Quantum Max Cut on a graph with 7 vertices and 13 edges

On 7 qubits, hᵢⱼ = (1 − SWAPᵢⱼ)/2 projects on a singlet. Bound the top eigenvalue λ of Σ hᵢⱼ over the 13 edges 1–2, 2–3, 2–4, 2–5, 2–6, 3–4, 3–5, 3–6, 4–5, 4–6, 5–6, 5–7, 6–7.

Bounds are rounded outwards (lower ones down, upper ones up). Percentages come from the printed bounds, and the share of λ that the matching achieves is rounded down.

Any state's score bounds λ from below. A maximum cut, {1,3,4,7} | {2,5,6}, misses 2–5, 2–6, 3–4, 5–6, and scores 9/2 as a product state. Singlets on the matching 2–6, 3–4, 5–7 leave 1/4 on the other edges, and score 3 + 10/4 = 5.5.

From above, a star of d edges has Σh ≤ (d+1)/2, so the positive parts of 2⟨h⟩ − 1 form a fractional matching. Its dual, yᵢ + yⱼ ≥ 1 with y = 1 on {2} and 1/2 on {3…7} (0 elsewhere), gives λ ≤ (13 + 3.5)/2 = 8.25.

Squares of Hermitian operators are nonnegative, and expand by h² = h and {hᵢⱼ, hᵢₖ} = (hᵢⱼ + hᵢₖ − hⱼₖ)/2. Images are under the 4 symmetries generated by (5 6) and (3 4).
  (10 − 5h₁₂ − 4(h₂₃ + h₂₄) − 3(h₂₅ + h₂₆))² = 100 − 40h₁₂ − 34(h₂₃ + h₂₄) − 27(h₂₅ + h₂₆) − 10(h₁₃ + h₁₄) − 7.5(h₁₅ + h₁₆) − 8h₃₄ − 6(h₃₅ + h₃₆ + h₄₅ + h₄₆) − 4.5h₅₆, weight 7
  (4 − h₂₅ − 2(h₃₅ + h₄₅ + h₅₆ + h₅₇))² = 16 − 3h₂₅ − 5(h₃₅ + h₄₅ + h₅₆ + h₅₇) − (h₂₃ + h₂₄ + h₂₆ + h₂₇) − 2(h₃₄ + h₃₆ + h₃₇ + h₄₆ + h₄₇ + h₆₇), weight 26, 2 images
  (3 − 2(h₃₄ + h₃₅ + h₄₅))² = 9 − 6(h₃₄ + h₃₅ + h₄₅), weight 11, 2 images
  (3 − 2(h₅₆ + h₅₇ + h₆₇))² = 9 − 6(h₅₆ + h₅₇ + h₆₇), weight 18
The weighted sum is ≥ 0, with constant 7×100 + 2×26×16 + 2×11×9 + 18×9 = 1892. Dropping non-edges, each coefficient of −h should reach 290:
  1–2: 7×40 = 280, short by 10
  2–3, 2–4: 7×34 + 2×26×1 = 290
  2–5, 2–6: 7×27 + 26×3 + 26×1 = 293
  3–4: 7×8 + 2×26×2 + 2×11×6 = 292
  3–5, 3–6, 4–5, 4–6: 7×6 + 26×5 + 26×2 + 11×6 = 290
  5–6: 7×4.5 + 2×26×5 + 18×6 = 399.5
  5–7, 6–7: 26×5 + 26×2 + 18×6 = 290
Since h ≤ 1, λ ≤ (1892 + 10)/290 < 6.5587.

Diagonalization certifies 6.12885 ≤ λ ≤ 6.12886. Measured from the lower end, the stars are 35% off and these squares 7.0%. At level k of a hierarchy, a semidefinite program finds the best sum of squares of degree-k polynomials in Paulis or swaps:
  Pauli level 1 (12 moments): λ ≤ 7.3751, 20% off
  swap level 1 (53 moments): λ ≤ 6.1893, 0.99% off
  Pauli level 2 (53 moments): λ ≤ 6.1562, 0.45% off
  swap level 2 (89 moments, 0.3 s): λ ≤ 6.12886, <0.001% off

Uncertified ⟨h⟩ at swap level 1 (in brackets, the top eigenstate), for one edge of each symmetry class: 0.87 (0.89) on 1–2, 0.35 (0.42) on 2–3, 0.33 (0.23) on 2–5, 0.22 (0.00) on 3–4, 0.58 (0.63) on 3–5, 0.002 (0.00) on 5–6, 0.71 (0.71) on 5–7. The relaxation puts 7.612 on the 21 pairs within {1…7}, where a total spin ≥ 1/2 allows (7 − 1)(7 + 3)/8 = 7.5. That constraint alone gives 6.1657, closing 39% of the gap.

Total spin 7/2 scores 0. For each lower total spin S, the top eigenvalue, and its bound from swap level 1 with ⟨hS²⟩ = S(S+1)⟨h⟩ imposed:
  S = 5/2, irrep [6,1], dimension 7 − 1 = 6: x/2 ≈ 3.148, where x⁴ − 15x³ + 74x² − 132x + 70 = 0; bound 3.149
  S = 3/2, irrep [5,2], dimension 21 − 7 = 14: 5.203; bound 5.220
  S = 1/2, irrep [4,3], dimension 35 − 21 = 14: 6.129; bound 6.161
Only S = 1/2 has a bound reaching λ.

By the printed squares alone, the matching achieves 5.5/6.5587 ≥ 83.8% of λ.